A Schur complement for two bosons and an impurity on a pentagon

The bonds ⟨ij⟩ are 1–2, 1–5, 2–3, 3–4, 4–5. Two bosons hop with amplitude −t and an impurity with −t′. Two bosons on one site have energy U, and each boson on the impurity's site adds V. Enclose the lowest eigenvalue E₀ for
  (a) t = 1; t′ = 4; U = 3; V = 6
  (b) t = 2; t′ = 1; U = 3; V = 3
  (c) t = 1; t′ = 3; U = −8; V = 6

Bounds, including intermediate ones, are rounded outwards (lower ones down, upper ones up). Percentages come from the rounded numbers as printed.

(a) Let ψ depend on the particles' sites, in the order named. No off-diagonal element is positive, so by Perron–Frobenius some ground state is nonnegative and has every symmetry. Up to the site permutations (1 2 3 4 5) and (1 2)(3 5), and exchanging the bosons, the amplitudes (with their weights) are ψ₁ on [1,1,1] (5), ψ₂ on [1,1,2] (10), ψ₃ on [1,1,3] (10), ψ₄ on [1,2,1] (20), ψ₅ on [1,2,3] (20), ψ₆ on [1,2,4] (10), ψ₇ on [1,3,1] (20), ψ₈ on [1,3,2] (10), ψ₉ on [1,3,4] (20). The weight w counts the configurations that share an amplitude. H is symmetric for the squared norm Σ wψ², and ⟨H⟩ = Σ wψ(Hψ)/Σ wψ². On the amplitudes, H acts as
  (Hψ)₁ = 15ψ₁ − 8ψ₂ − 4ψ₄
  (Hψ)₂ = −4ψ₁ + 3ψ₂ − 4ψ₃ − 2ψ₄ − 2ψ₅
  (Hψ)₃ = −4ψ₂ − ψ₃ − 2ψ₅ − 2ψ₆
  (Hψ)₄ = −ψ₁ − ψ₂ + 2ψ₄ − 4ψ₅ − ψ₇ − ψ₈
  (Hψ)₅ = −ψ₂ − ψ₃ − 4ψ₄ − 4ψ₆ − ψ₇ − ψ₉
  (Hψ)₆ = −2ψ₃ − 8ψ₅ − 2ψ₉
  (Hψ)₇ = −ψ₄ − ψ₅ + 5ψ₇ − 4ψ₈ − 5ψ₉
  (Hψ)₈ = −2ψ₄ − 8ψ₇ − 2ψ₉
  (Hψ)₉ = −ψ₅ − ψ₆ − 5ψ₇ − ψ₈ − 4ψ₉

Single out ψ₉, which has the lowest diagonal entry. Call its index a, and write Hₐₖ for the coefficient of ψₖ in (Hψ)ₐ. The block Q of the other amplitudes has no positive off-diagonal element. So for any positive vector u, it exceeds the diagonal matrix of the ratios dₖ = (Qu)ₖ/uₖ by a sum of squares. Eliminating those amplitudes then proves H ≥ E, if E is below every dₖ and Σₖ HₐₖHₖₐ/(dₖ − E) ≤ Hₐₐ − E. With u = (3, 6, 7, 5, 9, 10, 6, 8) the ratios are −23/3, −25/3, −69/7, −49/5, −79/9, −43/5, −8/3, −29/4, and E = −10.12 passes:
  1/(−79/9 + 10.12) + 2/(−43/5 + 10.12) + 25/(−8/3 + 10.12) + 2/(−29/4 + 10.12) ≤ 6.1119 ≤ −4 + 10.12 = 6.12.

For an upper bound, ψ = (2, 4, 5, 4, 7, 8, 5, 6, 8) has Hψ = (−18, −38, −51, −37, −70, −82, −50, −64, −78) and ⟨H⟩ = (−180 − 1520 − 2550 − 2960 − 9800 − 6560 − 5000 − 3840 − 12480)/(20 + 160 + 250 + 320 + 980 + 640 + 500 + 360 + 1280) = −4489/451 ≤ −9.9534. Second-order perturbation theory, Hₐₐ − Σₖ HₐₖHₖₐ/(Hₖₖ − Hₐₐ), gives −4 − 1/4 − 1/2 − 25/9 − 1/2 ≈ −8.028, provably too high.

Hence −10.12 ≤ E₀ ≤ −9.9534, a gap of 1.7% of the trial energy's depth below the best unsymmetrized configuration (at 0). Numerically (uncertified) E₀ ≈ −9.9638, so the lower bound has 94% of the slack.

(b) Now
  (Hψ)₁ = 9ψ₁ − 2ψ₂ − 8ψ₄
  (Hψ)₂ = −ψ₁ + 3ψ₂ − ψ₃ − 4ψ₄ − 4ψ₅
  (Hψ)₃ = −ψ₂ + 2ψ₃ − 4ψ₅ − 4ψ₆
  (Hψ)₄ = −2ψ₁ − 2ψ₂ + 2ψ₄ − ψ₅ − 2ψ₇ − 2ψ₈
  (Hψ)₅ = −2ψ₂ − 2ψ₃ − ψ₄ − ψ₆ − 2ψ₇ − 2ψ₉
  (Hψ)₆ = −4ψ₃ − 2ψ₅ − 4ψ₉
  (Hψ)₇ = −2ψ₄ − 2ψ₅ + ψ₇ − ψ₈ − 3ψ₉
  (Hψ)₈ = −4ψ₄ − 2ψ₇ − 4ψ₉
  (Hψ)₉ = −2ψ₅ − 2ψ₆ − 3ψ₇ − 2ψ₈ − ψ₉

Single out ψ₉. With u = (1, …, 1) the ratios are −1, −7, −7, −7, −8, −6, −4, −6, and E = −9.67 passes:
  4/(−8 + 9.67) + 8/(−6 + 9.67) + 9/(−4 + 9.67) + 8/(−6 + 9.67) ≤ 8.3422 ≤ −1 + 9.67 = 8.67.

For an upper bound, ψ = (2, 4, 5, 4, 6, 7, 5, 6, 7) has Hψ = (−22, −35, −46, −32, −53, −60, −42, −54, −60) and ⟨H⟩ = (−220 − 1400 − 2300 − 2560 − 6360 − 4200 − 4200 − 3240 − 8400)/(20 + 160 + 250 + 320 + 720 + 490 + 500 + 360 + 980) = −822/95 ≤ −8.6526. Second-order perturbation theory gives −1 − 4 − 8 − 9/2 − 8 = −25.5, provably too low.

Hence −9.67 ≤ E₀ ≤ −8.6526, a gap of 12% of the trial energy's depth below the best unsymmetrized configuration (at 0). Numerically E₀ ≈ −8.6615, so the lower bound has over 99% of the slack.

(c) Now
  (Hψ)₁ = 4ψ₁ − 6ψ₂ − 4ψ₄
  (Hψ)₂ = −3ψ₁ − 8ψ₂ − 3ψ₃ − 2ψ₄ − 2ψ₅
  (Hψ)₃ = −3ψ₂ − 11ψ₃ − 2ψ₅ − 2ψ₆
  (Hψ)₄ = −ψ₁ − ψ₂ + 3ψ₄ − 3ψ₅ − ψ₇ − ψ₈
  (Hψ)₅ = −ψ₂ − ψ₃ − 3ψ₄ − 3ψ₆ − ψ₇ − ψ₉
  (Hψ)₆ = −2ψ₃ − 6ψ₅ − 2ψ₉
  (Hψ)₇ = −ψ₄ − ψ₅ + 5ψ₇ − 3ψ₈ − 4ψ₉
  (Hψ)₈ = −2ψ₄ − 6ψ₇ − 2ψ₉
  (Hψ)₉ = −ψ₅ − ψ₆ − 4ψ₇ − ψ₈ − 3ψ₉

Single out ψ₃. With u = (4, 9, 2, 3, 4, 1, 1, 2) the ratios are −23/2, −94/9, −9, −10, −11/2, −11, −14, −9, and E = −14.28 passes:
  9/(−94/9 + 14.28) + 2/(−10 + 14.28) + 4/(−11/2 + 14.28) ≤ 3.2694 ≤ −11 + 14.28 = 3.28.

With u = (11, 28, 4, 8, 10, 2, 2, 3) the ratios are −140/11, −281/28, −55/4, −75/8, −27/5, −10, −13, −37/3, and E = −14.1 passes:
  9/(−281/28 + 14.1) + 2/(−75/8 + 14.1) + 4/(−27/5 + 14.1) ≤ 3.0975 ≤ −11 + 14.1 = 3.1.

For an upper bound, ψ = (7, 20, 28, 3, 6, 7, 1, 1, 2) has Hψ = (−104, −283, −394, −38, −81, −96, −15, −16, −24) and ⟨H⟩ = (−3640 − 56600 − 110320 − 2280 − 9720 − 6720 − 300 − 160 − 960)/(245 + 4000 + 7840 + 180 + 720 + 490 + 20 + 10 + 80) ≤ −14.0375. Second-order perturbation theory gives −11 − 3 − 2/11 − 4/11 ≈ −14.545, provably too low.

Hence −14.1 ≤ E₀ ≤ −14.0375, a gap of 1.0% of the trial energy's depth below the best unsymmetrized configuration (at −8). Numerically E₀ ≈ −14.0458, so the lower bound has 87% of the slack.